Relaxation rate of a kinetically constrained three-state chain

In equilibrium the sites of an infinite chain independently hold 0, 1 or 2, with probabilities 1/3, 1/3 and 1/3. Site i is redrawn at rate 1 in the surroundings 0·1, 0·2, 1·1, 2·1 and at rate 2 in the surroundings 1·0, 2·0 (the dot is site i), and is frozen otherwise. Bound the generator's gap Δ.

All bounds are rounded outwards (lower ones down, upper ones up). The percentage width comes from the printed bounds.

Minus the generator is H = Σhᵢ, where hᵢ = g(1 − average over site i), and the rate g depends on the context, which is written with a dot for that site. A site with 1 on its right is always mobile, so that string can spread to free any site, and only constants are invariant.

On 2 free sites (in parentheses) between fixed ones, the slowest blocks of H are
0(00,01,02,11,12,21,22)2: [[2,−1,−1,0,0,0,0], [−1,4,−1,−1,0,−1,0], [−1,−1,4,0,−1,0,−1], [0,−1,0,2,0,−1,0], [0,0,−1,0,2,0,−1], [0,−1,0,−1,0,2,0], [0,0,−1,0,−1,0,2]]/3, characteristic polynomial x(x − 1)²(3x² − 6x + 1)(9x² − 18x + 7), eigenvalues 0, (3 − √6)/3, (3 − √2)/3, 1 (×2), (3 + √2)/3, …
1(00,01,02,10,11,20,21)2 (and 1 more with this spectrum): [[6,−1,−1,−2,0,−2,0], [−1,4,−1,0,−1,0,−1], [−1,−1,2,0,0,0,0], [−2,0,0,4,0,−2,0], [0,−1,0,0,2,0,−1], [−2,0,0,−2,0,4,0], [0,−1,0,0,−1,0,2]]/3, characteristic polynomial x(x − 1)(x − 2)(27x⁴ − 135x³ + 207x² − 105x + 14), eigenvalues 0, 0.207, 0.607, 1, 1.60, …

Upper bounds. A test function Σₓe^(ikx)uₓ gives Δ ≤ f/S, its Dirichlet form over its variance, per site. Below, [w] is 1 where the string w occurs and 0 elsewhere. For u = [222] at k = 0, f sums probability × rate × |change|² over one direction of each move that contributes: 0(2→0)22 1/81 × 1/3 × 1; 0(2→1)22 1/81 × 1/3 × 1; 22(2→0)0 1/81 × 2/3 × 1; 22(2→0)1 1/81 × 1/3 × 1; 22(2→1)0 1/81 × 2/3 × 1; 22(2→1)1 1/81 × 1/3 × 1. S is the Fourier sum of the covariances at all distances. The best few distinct bounds from each length of string, with k the best multiple of π/2 or π/3 for each u:
u | mean | covariance at distance 0, 1, … | k | S | f | Δ ≤
[0] | 1/3 | 2/9 | 0 | 2/9 | 16/81 | 8/9
[02] | 1/9 | 8/81, −1/81 | 0 | 2/27 | 4/81 | 2/3
[12] | 1/9 | 8/81, −1/81 | π | 10/81 | 8/81 | 4/5
[020] | 1/27 | 26/729, −1/729, 2/729 | π | 32/729 | 8/243 | 3/4
[222] | 1/27 | 26/729, 8/729, 2/729 | 0 | 46/729 | 8/243 | 12/23
Optimizing u on 1, 2, 3, 4, 5 sites (2, 6, 18, 54, 162 parameters, 0.1 s) gives Δ ≤ 8/9, 0.395, 0.287, 0.246, 0.227 at k = 0.

Lower bounds. Let εₘ be the least nonzero level of m consecutive terms with the worst fixed boundary. Terms more than 1 apart commute, so their products are ≥ 0, and ‖h‖ ≤ 2. Squaring the block and adding its translates, as Knabe did, then gives Δ ≥ (mεₘ − 2)/(m − 1), which no length below makes positive. More flexibly, a semidefinite program makes Σᵢⱼhᵢhⱼ/(m − |i − j|) − γΣhᵢ/m + Y⊗1 − 1⊗Y ≥ 0 on the block, where Y acts on the excited states of m − 1 terms, within each class of strings that they connect. Over all translates Y cancels and only distant products are missing, so H² ≥ γH and Δ ≥ γ.
m | largest matrix | εₘ ≥ | that boundary | unknowns in Y | γ | seconds
2 | 9 | 0.1835 | 0…2 | 18 | fails (≈ −0.37) | 0.02
3 | 27 | 0.0299 | 0…2 | 255 | fails (≈ −0.096) | 0.08
4 | 81 | 0.0293 | 0…2 | 2934 | 0.00874 | 6
5 | 243 | 0.0266 | 0…2 | – | not run | 0.2

What mattered at m = 4. Each version of that inequality is limited by a worst block state (uncertified), whose products at distance 0, 1, … add up to about the best γ, in units of its energy. With Y = 0 it has 9, 37, 41, 13% of its energy on successive terms, whereas Y forces equal shares.
version | % of its energy in the leading contexts | products by distance | γ
Y = 0 | 0·2: 69, 0·1: 22, 1·1: 3, 2·1: 3, the rest: 3 | 1.025, −1.333, 0.014, 0.002 | none
no products beyond distance 1 | 0·2: 66, 1·0: 11, 2·0: 9, 0·1: 6, the rest: 8 | 1.198, −1.325 | none
full | 0·2: 76, 1·0: 8, 2·0: 7, 2·1: 4, the rest: 5 | 1.1575, −1.2345, 0.0682, 0.0176 | 0.00874

So 0.00874 ≤ Δ ≤ 0.227, a width of 96% of the upper bound.